Ising model on the strained kagome lattice, with J₁, J₂, J₃ and Y

The infinite strained kagome lattice has sites (1,−1), (1,1) of type A and (2,0) of type B, repeated with periods (4,0) and (2,2), with metric R² = x² + 4y². Each site has a spin σ = ±1, and H = Σ J σᵢσⱼ + Σ Y σᵢσⱼσₖσₗ, counting each pair once, with couplings labelled by symmetry class. Y acts on every image of the 4-site cluster (2,0), (−1,1), (1,1), (3,1) (4/3 per site).

class | R² | example | pairs per site
1 | 4 | (−1,1) to (1,1), A–A | 2/3
2 | 5 | (1,1) to (2,0), A–B | 4/3
3 | 13 | (1,1) to (−2,0), A–B | 4/3

Bound the ground-state energy per site, E₀, for (J₁, J₂, J₃, Y) = (3, −2, 1, 1), (3, 1, −1, 1) and (5, −3, 1, −1).

With spatial averages C = ⟨σᵢσⱼ⟩ and U = ⟨σᵢσⱼσₖσₗ⟩, the energy per site is E = (2/3)J₁C₁ + (4/3)J₂C₂ + (4/3)J₃C₃ + (4/3)YU. An inequality that holds in every state of a small cluster can be averaged over all the cluster's symmetry images. That makes it a linear constraint on these moments in any configuration, periodic or not. Below, a, b, c, … are the values on a cluster's sites, in order, and brackets give the classes of their pairs. Each step adds a constraint that the last optimum violates, and minimizes E again. The steps were picked from a wider search, with the final certificate known.

For (3, −2, 1, 1), E = 2C₁ − (8/3)C₂ + (4/3)C₃ + (4/3)U. Term by term, E ≥ −22/3 at the moments (C₁, C₂, C₃, U) = (−1, 1, −1, −1).
On the triangle a (−1,1), b (1,1), c (0,2) [ab in class 1; ac, bc in 2], ⟨(a+b−c)²⟩ = 3 + 2C₁ − 4C₂ ≥ 1, as the sum is odd, so L₁ = 1 + C₁ − 2C₂ ≥ 0. It was −2 at the last optimum; now linear programming gives E ≥ −14/3 at (−1, 0, −1, −1).
On the triangle a (2,0), b (−1,1), c (1,1) [bc in 1; ac in 2; ab in 3], (a+b+c)² ≥ 1 gives L₂ = 1 + C₁ + C₂ + C₃ ≥ 0. It was −1; now E ≥ −38/9 at (−1/3, 1/3, −1, −1).
On a (2,0), b (−1,1), c (1,1), d (3,1), add these lines, whose means follow the arrows:
  cd → C₁
  ab → C₃
  abcd → U
Over 2⁴ states the least sum is −1, so L₃ = 1 + C₁ + C₃ + U ≥ 0. It was −4/3; now E ≥ −10/3 at (1, 1, −1, −1).
On the sites of L₂, (a+b−c)² ≥ 1 gives L₄ = 1 − C₁ − C₂ + C₃ ≥ 0. It was −2; now E ≥ −14/5 at (1/5, 3/5, −1/5, −1).
On the sites of L₃, add:
  −bc → −C₁
  −ad → −C₂
  abcd → U
Over 2⁴ states the least sum is −1, so L₅ = 1 − C₁ − C₂ + U ≥ 0. It was −4/5; now E ≥ −8/3 at (0, 1/2, −1/2, −1/2).
The certificate is E + 8/3 = (7/6)L₁ + (7/6)L₃ + (1/6)L₄ + (1/6)L₅, in which no term is negative. From above, a search of periodic cells suggests σ = −1 only where x − y ≡ 0, 6 mod 8 (6-site cell). Per cell 2 of 4, 2 of 8 and 6 of 8 pairs are antiparallel, which matches the optimum, so E₀ = −8/3.
Relative to the ordering energy (a uniformly random configuration’s energy minus this one’s), 8/3, the gap went 175%, 75%, 58%, 25%, 5.0%, 0, and dropping one constraint reopens it to 75% (L₁), 58% (L₃), 5.0% (L₄) or 5.0% (L₅). For general couplings the multipliers are (J₁ − 3J₂ − J₃ − Y)/6 on L₁, (J₁ + J₂ + 3J₃ + 3Y)/6 on L₃, (5J₃ − J₁ − J₂ − 3Y)/6 on L₄ and (5Y − J₁ − J₂ − 3J₃)/6 on L₅. Varying Y alone, the proof holds for 4/5 ≤ Y ≤ 4/3. Below 4/5 the structure is beaten by σ = +1 only where x ≡ 0, 1, 2 mod 6 (9-site cell), with moments (−1/3, 1/3, −1, 1/3). Above 4/3 it is beaten by σ = −1 only where x ≡ 1 mod 6 (9-site cell), with moments (−1/3, 1/3, 1/3, −1).

For (3, 1, −1, 1), E = 2C₁ + (4/3)C₂ − (4/3)C₃ + (4/3)U. With L₁ to L₅, E ≥ −6 at (−1, −1, 1, −1).
On the sites of L₁, (a+b+c)² ≥ 1 gives L₆ = 1 + C₁ + 2C₂ ≥ 0. It was −2; now E ≥ −14/3 at (−1, 0, 1, −1).
On the sites of L₂, (b+c−a)² ≥ 1 gives L₇ = 1 + C₁ − C₂ − C₃ ≥ 0. It was −1; now E ≥ −34/9 at (−1/3, −1/3, 1, −1).
On the sites of L₃, add:
  bc → C₁
  ad → C₂
  abcd → U
Over 2⁴ states the least sum is −1, so L₈ = 1 + C₁ + C₂ + U ≥ 0. It was −2/3; now E ≥ −26/9 at (−1/3, −1/3, 1, −1/3).
The certificate is E + 26/9 = (2/9)L₆ + (4/9)L₇ + (4/3)L₈ + (8/9)(1 − C₃). Take σ = −1 only where x ≡ 0 mod 3 (9-site cell). Per cell 4 of 6, 8 of 12 and 0 of 12 pairs are antiparallel, which matches the optimum, so E₀ = −26/9.
Relative to the ordering energy, 26/9, the gap went 108%, 62%, 31%, 0, and dropping one constraint reopens it to 15% (L₆), 15% (L₇) or 31% (L₈). As C₂ = −1/3 + (1/3)L₆ − (1/3)L₇ + (1/3)(1 − C₃), any configuration within ε of E₀ has −1/3 − (3/4)ε ≤ C₂ ≤ −1/3 + (3/2)ε.

For (5, −3, 1, −1), E = (10/3)C₁ − 4C₂ + (4/3)C₃ − (4/3)U. With L₁ to L₈, E ≥ −46/9 at (−1/3, 1/3, −1, 1).
On the sites of L₃, add:
  bc → C₁
  −ad → −C₂
  −abcd → −U
Over 2⁴ states the least sum is −1, so L₉ = 1 + C₁ − C₂ − U ≥ 0. It was −2/3; now E ≥ −38/9 at (−1/3, 1/3, −1, 1/3).
The certificate is E + 38/9 = (14/9)L₁ + (4/9)L₂ + (4/3)L₉ + (8/9)(1 + C₃). Take σ = +1 only where x ≡ 0, 1, 2 mod 6 (9-site cell). Per cell 4 of 6, 4 of 12 and 12 of 12 pairs are antiparallel, which matches the optimum, so E₀ = −38/9.
Relative to the ordering energy, 38/9, the gap went 21%, 0, and dropping one constraint reopens it to 21% (L₁) or 21% (L₉). Dropping just L₂ costs nothing. The simpler choice of σ = +1 only where x − y ≡ 0 mod 4 (3-site cell) has moments (−1, 0, 0, 0), so the certificate's nonzero term is 1 + C₃ = 1, and it lies (8/9)·1 = 8/9 above the lower bound.

The searches whose results were kept took 0.5 s.